The order of levels in a quartic-plus-sextic potential in two dimensions

(a) A particle in two dimensions has H = −∇² + V with V = r⁶ − r⁴/2 (ħ²/2m = 1). Let E(n, ℓ) be the level with n radial nodes and angular momentum ℓ ≥ 0. Place E(1, 0) among the nodeless levels E(0, ℓ).
(b) As in (a), with V = 2r⁶ − r⁴/2.
(c) As in (a), with V = 4r⁶ − r⁴/2.

Bounds are rounded outwards (lower ones down, upper ones up). Percentages come from the rounded numbers as printed.

(a) Sector ℓ = 0. Here ∇²ψ = ψ″ + ψ′/r, with weight r. The harmonic potential V₀ = 4r² has levels eₙ = 2(4n + 2). Since
  V − V₀ + 31/8 = r⁶ − r⁴/2 − 4r² + 31/8 = (r² − 4/3)²(r² + 13/6) + 5/216 ≥ 0
min–max gives E(1, 0) ≥ 12 − 31/8 = 65/8.

Take φ = e^(−5r²/4) and the orthogonal χ = (r² − 2/5)φ. Matrix elements are taken as (g, Hh) = ∫(g′h′ + Vgh). Averaging over the normalized φ², ⟨rⁿ⁺²⟩/⟨rⁿ⟩ = (n + 2)/5, so ⟨r²⟩ = 2/5, ⟨r⁴⟩ = 8/25, ⟨r⁶⟩ = 48/125, ⟨r⁸⟩ = 384/625 and ⟨r¹⁰⟩ = 768/625. Then
  (φ, Hφ) = ⟨r⁶ − r⁴/2 + 25r²/4⟩ = 48/125 − 4/25 + 5/2 = 681/250
  (φ, Hχ) = ⟨r⁸ − 9r⁶/10 + 129r⁴/20 − 15r²/2⟩ = 384/625 − 216/625 + 258/125 − 3 = −417/625
  (χ, Hχ) = ⟨r¹⁰ − 13r⁸/10 + 681r⁶/100 − 377r⁴/25 + 9r²⟩ = 768/625 − 2496/3125 + 8172/3125 − 3016/625 + 18/5 = 5686/3125
  ‖χ‖² = ⟨r⁴ − 4r²/5 + 4/25⟩ = 8/25 − 8/25 + 4/25 = 4/25
The Ritz values solve (E − 681/250)(E − 2843/250) = 173889/62500, so E(0, 0) ≤ 881/125 − √((1081/250)² + 173889/62500) < 2.42 and E(1, 0) ≤ 881/125 + √((1081/250)² + 173889/62500) < 11.69.

Sector ℓ = 1, where ψ = rf(r) times a harmonic and the weight is r³. The state f = e^(−ar²/2) has ⟨rⁿ⁺²⟩/⟨rⁿ⟩ = (n + 4)/(2a), and kinetic energy 2a. So ⟨H⟩ = 2a + 24/a³ − 3/a², which has a minimum near a = 2.32, and a = 2 gives E(0, 1) ≤ 4 + 3 − 3/4 = 25/4 = 6.25.

Sector ℓ = 3, where ψ = r³f(r) times a harmonic and the weight is r⁷. Here H ≥ inf U with U = V + div W − W² and div W = W′ + 7W/r. For W = 5r/2,
  div W = 20 and W² = 25r²/4
  U = r⁶ − r⁴/2 − 25r²/4 + 20
  U − 51/4 = r⁶ − r⁴/2 − 25r²/4 + 29/4 = (r² − 3/2)²(r² + 1/2) + 2(r² − 7/4)² ≥ 0
so E(0, 3) ≥ 51/4 = 12.75.

So E(0, 1) < E(1, 0) < E(0, 3), with 8.12 ≤ E(1, 0) ≤ 11.69, a width of 41% of its numerical height above E(0, 0). These bounds don't place E(0, 2). Numerically (uncertified), E(1, 0) ≈ 11.113, E(0, 0) ≈ 2.337, E(0, 1) ≈ 5.738, E(0, 2) ≈ 9.969 and E(0, 3) ≈ 14.905.

(b) Sector ℓ = 0. Here ∇²ψ = ψ″ + ψ′/r, with weight r. The harmonic potential V₀ = 9r² has levels eₙ = 3(4n + 2). Since
  V − V₀ + 49/6 = 2r⁶ − r⁴/2 − 9r² + 49/6 = (r² − 4/3)²(2r² + 10/3) + (3/2)(r² − 11/9)² ≥ 0
min–max gives E(1, 0) ≥ 18 − 49/6 = 59/6.

Take φ = e^(−3r²/2) and the orthogonal χ = (r² − 1/3)φ. Averaging over the normalized φ², ⟨rⁿ⁺²⟩/⟨rⁿ⟩ = (n + 2)/6, so ⟨r²⟩ = 1/3, ⟨r⁴⟩ = 2/9, ⟨r⁶⟩ = 2/9, ⟨r⁸⟩ = 8/27 and ⟨r¹⁰⟩ = 40/81. Then
  (φ, Hφ) = ⟨2r⁶ − r⁴/2 + 9r²⟩ = 4/9 − 1/9 + 3 = 10/3
  (φ, Hχ) = ⟨2r⁸ − 7r⁶/6 + 55r⁴/6 − 9r²⟩ = 16/27 − 7/27 + 55/27 − 3 = −17/27
  (χ, Hχ) = ⟨2r¹⁰ − 11r⁸/6 + 86r⁶/9 − 325r⁴/18 + 9r²⟩ = 80/81 − 44/81 + 172/81 − 325/81 + 3 = 14/9
  ‖χ‖² = ⟨r⁴ − 2r²/3 + 1/9⟩ = 2/9 − 2/9 + 1/9 = 1/9
The Ritz values solve (E − 10/3)(E − 14) = 289/81, so E(0, 0) ≤ 26/3 − √((16/3)² + 289/81) = 26/3 − √2593/9 < 3.01 and E(1, 0) ≤ 26/3 + √((16/3)² + 289/81) = 26/3 + √2593/9 < 14.33.

Sector ℓ = 1, where ψ = rf(r) times a harmonic and the weight is r³. The state f = e^(−ar²/2) has ⟨rⁿ⁺²⟩/⟨rⁿ⟩ = (n + 4)/(2a), and kinetic energy 2a. So ⟨H⟩ = 2a + 48/a³ − 3/a², which has a minimum near a = 2.82, and a = 3 gives E(0, 1) ≤ 6 + 16/9 − 1/3 = 67/9 < 7.45.

Sector ℓ = 3, where ψ = r³f(r) times a harmonic and the weight is r⁷. Here H ≥ inf U with U = V + div W − W² and div W = W′ + 7W/r. For W = 3r,
  div W = 24 and W² = 9r²
  U = 2r⁶ − r⁴/2 − 9r² + 24
  U − 95/6 = 2r⁶ − r⁴/2 − 9r² + 49/6 = (r² − 4/3)²(2r² + 10/3) + (3/2)(r² − 11/9)² ≥ 0
so E(0, 3) ≥ 95/6 > 15.83.

So E(0, 1) < E(1, 0) < E(0, 3), with 9.83 ≤ E(1, 0) ≤ 14.33, a width of 42% of its numerical height above E(0, 0). These bounds don't place E(0, 2). Numerically (uncertified), E(1, 0) ≈ 13.628, E(0, 0) ≈ 2.916, E(0, 1) ≈ 7.104, E(0, 2) ≈ 12.280 and E(0, 3) ≈ 18.294.

(c) Sector ℓ = 0. Here ∇²ψ = ψ″ + ψ′/r, with weight r. The harmonic potential V₀ = 9r² has levels eₙ = 3(4n + 2). Since
  V − V₀ + 17/3 = 4r⁶ − r⁴/2 − 9r² + 17/3 = (r² − 1)²(4r² + 3/2) + 6(r² − 5/6)² ≥ 0
min–max gives E(1, 0) ≥ 18 − 17/3 = 37/3.

Take φ = e^(−2r²) and the orthogonal χ = (r² − 1/4)φ. Averaging over the normalized φ², ⟨rⁿ⁺²⟩/⟨rⁿ⟩ = (n + 2)/8, so ⟨r²⟩ = 1/4, ⟨r⁴⟩ = 1/8, ⟨r⁶⟩ = 3/32, ⟨r⁸⟩ = 3/32 and ⟨r¹⁰⟩ = 15/128. Then
  (φ, Hφ) = ⟨4r⁶ − r⁴/2 + 16r²⟩ = 3/8 − 1/16 + 4 = 69/16
  (φ, Hχ) = ⟨4r⁸ − 3r⁶/2 + 129r⁴/8 − 12r²⟩ = 3/8 − 9/64 + 129/64 − 3 = −3/4
  (χ, Hχ) = ⟨4r¹⁰ − 5r⁸/2 + 33r⁶/2 − 769r⁴/32 + 9r²⟩ = 15/32 − 15/64 + 99/64 − 769/256 + 9/4 = 263/256
  ‖χ‖² = ⟨r⁴ − r²/2 + 1/16⟩ = 1/8 − 1/8 + 1/16 = 1/16
The Ritz values solve (E − 69/16)(E − 263/16) = 9, so E(0, 0) ≤ 83/8 − √((97/16)² + 9) = 83/8 − √11713/16 < 3.62 and E(1, 0) ≤ 83/8 + √((97/16)² + 9) = 83/8 + √11713/16 < 17.14.

Sector ℓ = 1, where ψ = rf(r) times a harmonic and the weight is r³. The state f = e^(−ar²/2) has ⟨rⁿ⁺²⟩/⟨rⁿ⟩ = (n + 4)/(2a), and kinetic energy 2a. So ⟨H⟩ = 2a + 96/a³ − 3/a², which has a minimum near a = 3.40, and a = 3 gives E(0, 1) ≤ 6 + 32/9 − 1/3 = 83/9 < 9.23.

Sector ℓ = 3, where ψ = r³f(r) times a harmonic and the weight is r⁷. Here H ≥ inf U with U = V + div W − W² and div W = W′ + 7W/r. For W = 4r,
  div W = 32 and W² = 16r²
  U = 4r⁶ − r⁴/2 − 16r² + 32
  U − 56/3 = 4r⁶ − r⁴/2 − 16r² + 40/3 = 4r²(r² − 1)² + (15/2)(r² − 4/3)² ≥ 0
so E(0, 3) ≥ 56/3 > 18.66.

So E(0, 1) < E(1, 0) < E(0, 3), with 12.33 ≤ E(1, 0) ≤ 17.14, a width of 37% of its numerical height above E(0, 0). These bounds don't place E(0, 2). Numerically (uncertified), E(1, 0) ≈ 16.491, E(0, 0) ≈ 3.560, E(0, 1) ≈ 8.638, E(0, 2) ≈ 14.893 and E(0, 3) ≈ 22.144.